Is there a gap in a qubit chain with the moves 001 ↔ 100 and 011 ↔ 110?

Each site of an infinite chain has the states |0⟩, |1⟩, and H = Σhᵢ, where hᵢ acts on 3 consecutive sites as 2P₁ + P₂ + P₃, with orthogonal projectors on
P₁: 2|001⟩ − |100⟩
P₂: |011⟩ − 2|110⟩
P₃: the span of |010⟩, |101⟩, |111⟩
Bound Δ, the infimum of the positive spectrum over all finite defects and domain walls between zero-energy states.

All bounds are rounded outwards (lower ones down, upper ones up). The percentage width comes from the printed bounds, as does the percentage after “at least”, which is rounded down.

The moves conserve the count N(1). Up to period 3, the repeating pattern on which no term acts is 0.

Upper bounds. H maps a finite defect in such patterns only to other shapes and positions of it, and any positive level among these is at least Δ (z is the Bloch phase per step, tried at ±1). A search of hundreds of defects for low levels gave this example:
- …000 1 000… only hops, in steps of 2. On it 5H = 15 − 4z − 4z⁻¹. At z = 1 this is 7/5.

On 4 sites, h₁+h₂ splits the strings on which it acts into connected classes:
0001 0100: [[8,−4], [−4,7]]/5, characteristic polynomial 5x² − 15x + 8, eigenvalues (15 − √65)/10, (15 + √65)/10
0010 1000: [[13,−4], [−4,2]]/5, characteristic polynomial 5x² − 15x + 2, eigenvalues (15 − √185)/10, (15 + √185)/10
0011 0110 1001 1100: [[9,−2,−4,0], [−2,5,0,−2], [−4,0,10,−4], [0,−2,−4,6]]/5, characteristic polynomial (5x − 6)(x − 3)(5x² − 9x + 2), eigenvalues (9 − √41)/10, 6/5, (9 + √41)/10, 3
0101 (and 2 more with this spectrum): 2
0111 1101 (and 1 more with this spectrum): [[6,−2], [−2,9]]/5, eigenvalues 1, 2

On 5 sites, h₁+h₂+h₃ has these classes:
00001 00100 10000: [[8,−4,0], [−4,15,−4], [0,−4,2]]/5, characteristic polynomial 25x³ − 125x² + 134x − 16, eigenvalues 0.136, 1.33, 3.53
00010 01000: [[13,−4], [−4,7]]/5, eigenvalues 1, 3
00011 00110 01001 01100 10010 11000: [[9,−2,−4,0,0,0], [−2,13,0,−2,−4,0], [−4,0,15,−4,0,0], [0,−2,−4,7,0,−2], [0,−4,0,0,15,−4], [0,0,0,−2,−4,6]]/5, eigenvalues 0.459, 1.14, 1.66, 2.25, …
00101 10001 10100: [[18,−4,0], [−4,10,−4], [0,−4,12]]/5, eigenvalues 6/5, 14/5, 4
00111 01101 10011 10110 11001 11100: [[14,−2,−4,0,0,0], [−2,10,0,0,−2,0], [−4,0,11,−2,−4,0], [0,0,−2,10,0,−2], [0,−2,−4,0,14,−4], [0,0,0,−2,−4,11]]/5, characteristic polynomial (x − 2)(625x⁵ − 7500x⁴ + 34225x³ − 73750x² + 74308x − 27512), eigenvalues 0.895, 1.76, 2, 2.27, …
01010 (and 2 more with this spectrum): 3
01011 01110 11010 (and 1 more with this spectrum): [[11,−2,0], [−2,10,−2], [0,−2,14]]/5, eigenvalues 8/5, 12/5, 3
10111 11101: [[11,−2], [−2,14]]/5, eigenvalues 2, 3

A short certificate, checked exactly, is M = 0.17{h₁,h₂} + 0.55{h₂,h₃} + 0.28{h₃,h₄} + 0.43{h₁,h₃} + 0.57{h₂,h₄} + {h₁,h₄} + ΣᵢΣ_P aᵢ(P) g(P) Pᵢ ≥ 0, where h = Σg(P) P:
projector | g | a₁, a₂, a₃, a₄ | g − Σa
P₁ | 2 | 0.2, −0.05, 0.43, 0.37 | 1.05
P₂ | 1 | 0.4, 0.2, −0.2, −0.45 | 1.05
P₃ | 1 | 0.15, 0.4, −0.05, −0.55 | 1.05
The anticommutators have total weight 1 at each distance up to 3, as in H², and farther terms commute and have products ≥ 0. So the translates of M add up to at most H² − 1.05H, and Δ ≥ 1.05.

Lower bounds. Let εₘ be the least nonzero level of m consecutive terms with open ends. Terms more than 2 apart commute, so their products are ≥ 0, and ‖h‖ ≤ 2. Squaring the block and adding its translates, as Knabe did, then gives Δ ≥ (mεₘ − 2² × 2)/(m − 2), which no length below makes positive. More flexibly, a semidefinite program makes Σᵢⱼhᵢhⱼ/(m − |i − j|) − γΣhᵢ/m + Y⊗1 − 1⊗Y ≥ 0 on the block, where Y acts on the excited states of m − 1 terms, within each class of strings that they connect. Over all translates Y cancels and only distant products are missing, so H² ≥ γH and Δ ≥ γ.
m | largest matrix | εₘ ≥ | in the class of | unknowns in Y | γ | seconds
3 | 6 | 0.1362 | 00001 | 25 | 0.776 | 0.06
4 | 9 | 0.1525 | 000010 | 75 | 1.18 | 0.08
5 | 18 | 0.1521 | 0000001 | 231 | 1.366 | 0.2
6 | 36 | 0.1537 | 00000010 | 763 | 1.39999 | 0.4
7 | 60 | 0.1536 | 000000001 | – | not run | 0.05
8 | 100 | 0.1538 | 0000000010 | – | not run | 0.1
9 | 200 | 0.1538 | 00000000001 | – | not run | 0.2

What mattered at m = 6. Each version of that inequality is limited by a worst block state (uncertified), whose products at distance 0, 1, … add up to about the best γ, in units of its energy. With Y = 0 it has 40, 52, 5, 3, <1, <1% of its energy on successive terms, whereas Y forces equal shares.
version | % of its energy in the leading parts of h | products by distance | γ
Y = 0 | P₃: 55, P₁: 45 | 1.449, −1.240, −0.372, ≈0, ≈0, ≈0 | none
no products beyond distance 2 | P₁: 52, P₃: 37, P₂: 11 | 1.519, −0.575, −0.089 | 0.855
full | P₃: 71, P₁: 29 | 1.286, 0.571, −0.457, ≈0, ≈0, ≈0 | 1.39999

So 1.39999 ≤ Δ ≤ 7/5, a width of under 0.001% of the upper bound. The level ε₉ ≤ 0.1539, with 35, 56, 3, 5, <1, 1, ≈0, <1, ≈0% of its energy on successive terms, lies at least 89% below Δ: the ends put it inside the bulk gap.